10 repelling beads joined by 9 springs into a tree

Classical beads a to j move in three dimensions. Each of the springs ab, bc, bj, cd, cf, ch, de, fg, hi has the energy r²/2, and each of the 45 pairs of beads adds 1/r, r being their distance. Springs can cross. Enclose the lowest energy E₀.

Bounds are rounded outwards (lower ones down, upper ones up), the best c down, and energies in other dimensions up. Unless stated otherwise, gaps come from the printed bounds.

For any w > 0, 1/r ≥ m(w) − wr²/2 with m = (3/2)w^(1/3), and equality at w = 1/r³. Giving each pair a weight w leaves Σ m(w) plus a quadratic form in the positions, with the matrix Ω = L − L(w), where L is the springs' graph Laplacian and L(w) that of the weights. So Ω ⪰ 0 proves E₀ ≥ Σ m(w).

Equal weights. The degrees are 1, 3, 4, 2, 1, 2, 1, 2, 1, 1, and det(λ − L) = λ(λ − 1)(λ² − 3λ + 1)²(λ⁴ − 11λ³ + 38λ² − 44λ + 10). Its lowest nonzero root, 0.2971, must cover the eigenvalue 10w of L(w), so w = 0.02971 and E₀ ≥ 20.90.

Paths. There are 9, 12, 15, 9 pairs at graph distances D = 1, 2, 3, 4. Try w = c/D³. By Cauchy–Schwarz a pair's r² is at most D times the sum of r² along a shortest path, so it loads each spring there by c/D², shared equally among such paths. The loads, divided by c, are
bc: 1 + 5/4 + 9/9 + 6/16 = 3.625
cd cf ch: 1 + 4/4 + 7/9 + 4/16 = 3.0278
ab bj: 1 + 2/4 + 3/9 + 3/16 = 2.0208
de fg hi: 1 + 1/4 + 3/9 + 4/16 = 1.8333
Loads up to 1 keep Ω ⪰ 0, so c ≈ 0.2759. The unrounded c gives m ≈ 0.9765, 0.4882, 0.3255, 0.2441 and E₀ ≥ 21.72. Testing Ω directly allows c = 0.4046, for 24.68.

Free weights. E is convex in the Gram matrix of the beads, so its minimum in 9 dimensions is easy to find, and its unrounded distances give the best w, here rounded down.
pairs | D | r | w | m | r in 3D
ab bj | 1 | 1.258 | 0.501 | 1.19134 | 1.26
bc | 1 | 1.727 | 0.194 | 0.86834 | 1.74
cd cf ch | 1 | 1.531 | 0.278 | 0.97898 | 1.53
de fg hi | 1 | 1.203 | 0.574 | 1.24660 | 1.20
ac cj | 2 | 2.765 | 0.0473 | 0.54247 | 2.78
aj | 2 | 1.777 | 0.178 | 0.84378 | 1.74
bd bf bh | 2 | 2.722 | 0.0495 | 0.55076 | 2.72–2.75
ce cg ci | 2 | 2.734 | 0.0489 | 0.54852 | 2.73
df dh fh | 2 | 2.438 | 0.0689 | 0.61494 | 2.42–2.45
ad af ah dj fj hj | 3 | 3.625 | 0.0209 | 0.41318 | 3.33–3.99
be bg bi | 3 | 3.771 | 0.0186 | 0.39743 | 3.77–3.81
dg di ef eh fi gh | 3 | 3.469 | 0.0239 | 0.43207 | 3.44–3.49
ae ag ai ej gj ij | 4 | 4.563 | 0.0105 | 0.32846 | 4.13–5.07
eg ei gi | 4 | 4.343 | 0.0122 | 0.34531 | 4.31–4.37
Ω has the diagonal 0.18, 1.6, 2.731, 0.871, 0.265, 0.871, 0.265, 0.871, 0.265, 0.18, and exact elimination finds only the positive pivots 0.180, 0.213, 0.577, 0.556, 0.003, 0.410, 0.001, 0.02, 0.0005. So E₀ ≥ 26.269. Weights of 14 digits (<0.01 s) give 26.285, and with the best of 150 descents in 3D,
26.285 ≤ E₀ ≤ 26.307.

Relative to the upper bound, the gap is 21% with equal weights, 17% with paths, 6.2% with the best c and 0.084% with free weights. The relaxed optimum spans 4 dimensions (numerically), with Σx² = 21.0, 12.4, 12.4, 1.58 along its principal axes. The trial has Σx² = 21.5, 13.6, 12.5. Of the gap, from unrounded values, 0.4% is the quadratic form Ω, and the tangents lose 99.6%, led by the rows of ae (47.9%), ad (47.6%) and aj (2.0%). The best energies found in 1D (33.361) and in 2D (26.650) obey the same bound.